A wire network of eight cells at flux 1/2 per square

1 1 · ·
2 3 4 4
5 6 4 ·
7 7 8 ·

Equal digits mark the unit squares of one cell, and thin wires follow the cells' outlines. With f = 1/2 flux quanta per square, bound the lowest eigenvalue λ of (−i d/ds − a)², where a is the vector potential along a wire and junctions are Kirchhoff. In a superconductor, λ sets the Little–Parks shift of Tc.

Bounds are rounded outwards (lower ones down, upper ones up). Percentages come from the printed bounds.

From the picture's lower left corner, the junctions are at A(0, 3), B(1, 3), C(2, 3), D(0, 2), E(1, 2), F(2, 2), G(0, 1), H(1, 1), I(2, 1), J(3, 1), K(2, 0). A ring of length P whose flux is δ from an integer costs at least (2πδ/P)². Share out each wire's kinetic energy among rings:

cells enclosed | wires | P | flux | level | share | share×level ≥
2 | AB AD BE DE | 4 | 1/2 | π²/16 | 1/10 | 0.061
4 | CF CJ FI IJ | 8 | 3/2 | π²/64 | 1/2 | 0.077
5 | DE DG EH GH | 4 | 1/2 | π²/16 | 1/10 | 0.061
8 | IJ IK JK | 4 | 1/2 | π²/16 | 1/10 | 0.061
1, 2 | AC AD BC BE DE | 8 | 3/2 | π²/64 | 1/2 | 0.077
1, 3 | AB AC BE CF EF | 8 | 3/2 | π²/64 | 1/5 | 0.030
5, 7 | DE DG EH GK HI IK | 8 | 3/2 | π²/64 | 3/10 | 0.046
6, 7 | EF EH FI GH GK IK | 8 | 3/2 | π²/64 | 3/10 | 0.046
7, 8 | GH GK HI IJ JK | 8 | 3/2 | π²/64 | 1/5 | 0.030
2, 3, 5 | AB AD BC CF DG EF EH GH | 8 | 3/2 | π²/64 | 1/10 | 0.015
3, 4, 8 | BC BE CJ EF FI IK JK | 12 | 5/2 | π²/144 | 1/10 | 0.006
4, 6, 8 | CF CJ EF EH HI IK JK | 12 | 5/2 | π²/144 | 1/5 | 0.013
1, 2, 5, 6 | AC AD BC BE DG EF FI GH HI | 12 | 5/2 | π²/144 | 1/10 | 0.006
2, 3, 4, 5, 6 | AB AD BC CJ DG GH HI IJ | 12 | 7/2 | π²/144 | 1/5 | 0.013

No wire's shares may exceed 1 in all, and each wire collects share×level from every ring through it. The phase θ is for later.

wire | cells beside it | ℓ | θ = 2πf∫x dy | share used | cost per probability
AB | 1, 2 | 1 | 0 | 3/5 | 0.061 + 0.030 + 0.015 + 0.013 = 0.119
AC | 1 | 4 | −2π | 4/5 | 0.077 + 0.030 + 0.006 = 0.113
AD | 2 | 1 | 0 | 1 | 0.061 + 0.077 + 0.015 + 0.006 + 0.013 = 0.172
BC | 1, 3 | 1 | 0 | 1 | 0.077 + 0.015 + 0.006 + 0.006 + 0.013 = 0.117
BE | 2, 3 | 1 | −π | 1 | 0.061 + 0.077 + 0.030 + 0.006 + 0.006 = 0.180
CF | 3, 4 | 1 | −2π | 1 | 0.077 + 0.030 + 0.015 + 0.013 = 0.135
CJ | 4 | 5 | −7π | 1 | 0.077 + 0.006 + 0.013 + 0.013 = 0.109
DE | 2, 5 | 1 | 0 | 1 | 0.061 + 0.061 + 0.077 + 0.046 = 0.245
DG | 5 | 1 | 0 | 4/5 | 0.061 + 0.046 + 0.015 + 0.006 + 0.013 = 0.141
EF | 3, 6 | 1 | 0 | 1 | 0.030 + 0.046 + 0.015 + 0.006 + 0.013 + 0.006 = 0.116
EH | 5, 6 | 1 | −π | 1 | 0.061 + 0.046 + 0.046 + 0.015 + 0.013 = 0.181
FI | 4, 6 | 1 | −2π | 1 | 0.077 + 0.046 + 0.006 + 0.006 = 0.135
GH | 5, 7 | 1 | 0 | 1 | 0.061 + 0.046 + 0.030 + 0.015 + 0.006 + 0.013 = 0.171
GK | 7 | 3 | 0 | 4/5 | 0.046 + 0.046 + 0.030 = 0.122
HI | 6, 7 | 1 | 0 | 1 | 0.046 + 0.030 + 0.013 + 0.006 + 0.013 = 0.108
IJ | 4, 8 | 1 | 0 | 1 | 0.077 + 0.061 + 0.030 + 0.013 = 0.181
IK | 7, 8 | 1 | −2π | 1 | 0.061 + 0.046 + 0.046 + 0.006 + 0.013 = 0.172
JK | 8 | 2 | −3π | 3/5 | 0.061 + 0.030 + 0.006 + 0.013 = 0.110

The cheapest wire bounds the whole, so λ ≥ 0.108, set by HI. From above, London's trial state has constant modulus. If its phase winds (1, 0, 1, 2, 1, 0, 1, 0) times around the cells, its loop currents 2πj obey Kirchhoff's equations, with lengths as resistances and winding − flux as the source:

6j₁ − j₂ − j₃ = 1 − 1
−j₁ + 4j₂ − j₃ − j₅ = −1/2
−j₁ − j₂ + 4j₃ − j₄ − j₆ = 1 − 1/2
−j₃ + 8j₄ − j₆ − j₈ = 2 − 3/2
−j₂ + 4j₅ − j₆ − j₇ = 1 − 1/2
−j₃ − j₄ − j₅ + 4j₆ − j₇ = −1/2
−j₅ − j₆ + 6j₇ − j₈ = 1 − 1
−j₄ − j₇ + 4j₈ = −1/2

Thus j ≈ (0.0041, −0.0774, 0.1023, 0.0520, 0.0840, −0.0697, −0.0170, −0.1162), and Σj×(right side) ≈ 0.2508. Times 4π², over the total length 28, this gives λ ≤ 0.3537. The windings (1, 0, 1, 2, 1, 0, 1, 1) give the next-lowest value, 0.4133.

Solving on each wire gives an exact count. The levels below k² number Σ⌊kℓ/π⌋ plus the negative pivots of the Hermitian matrix with diagonal Σ cot kℓ and off-diagonals −Σexp(iθ)/sin kℓ.

Here every kℓ is below π, so only the pivots count.

k | pivots, A to K | count
0.4061 | 4.60, 5.58, 2.18, 4.43, 7.01, 3.28, 3.23, 4.53, 5.57, 1.04, 0.0094 | 0
0.4062 | 4.60, 5.58, 2.18, 4.43, 7.01, 3.27, 3.22, 4.53, 5.57, 1.03, −0.011 | 1

The count gives 0.164917 ≤ λ ≤ 0.164999. The rings reach 65% of that upper bound, and London's exceeds it by 114%.

The three methods at this and other fields:

flux f | rings' bound, best shares | λ | London's bound | windings
1/16 | 0.0385 | 0.0536 to 0.0537 | 0.0553 | (0, 0, 0, 0, 0, 0, 0, 0)
1/8 | 0.0855 | 0.143 to 0.144 | 0.167 | (0, 0, 0, 1, 0, 0, 0, 0)
3/16 | 0.0809 | 0.160 to 0.161 | 0.231 | (1, 0, 0, 1, 0, 0, 1, 0)
1/4 | 0.0634 | 0.149 to 0.150 | 0.227 | (1, 0, 0, 1, 0, 0, 1, 0)
3/8 | 0.0941 | 0.171 to 0.172 | 0.344 | (1, 0, 0, 1, 0, 1, 1, 0)
1/2 | 0.116 | 0.164917 to 0.164999 | 0.354 | (1, 0, 1, 2, 1, 0, 1, 0)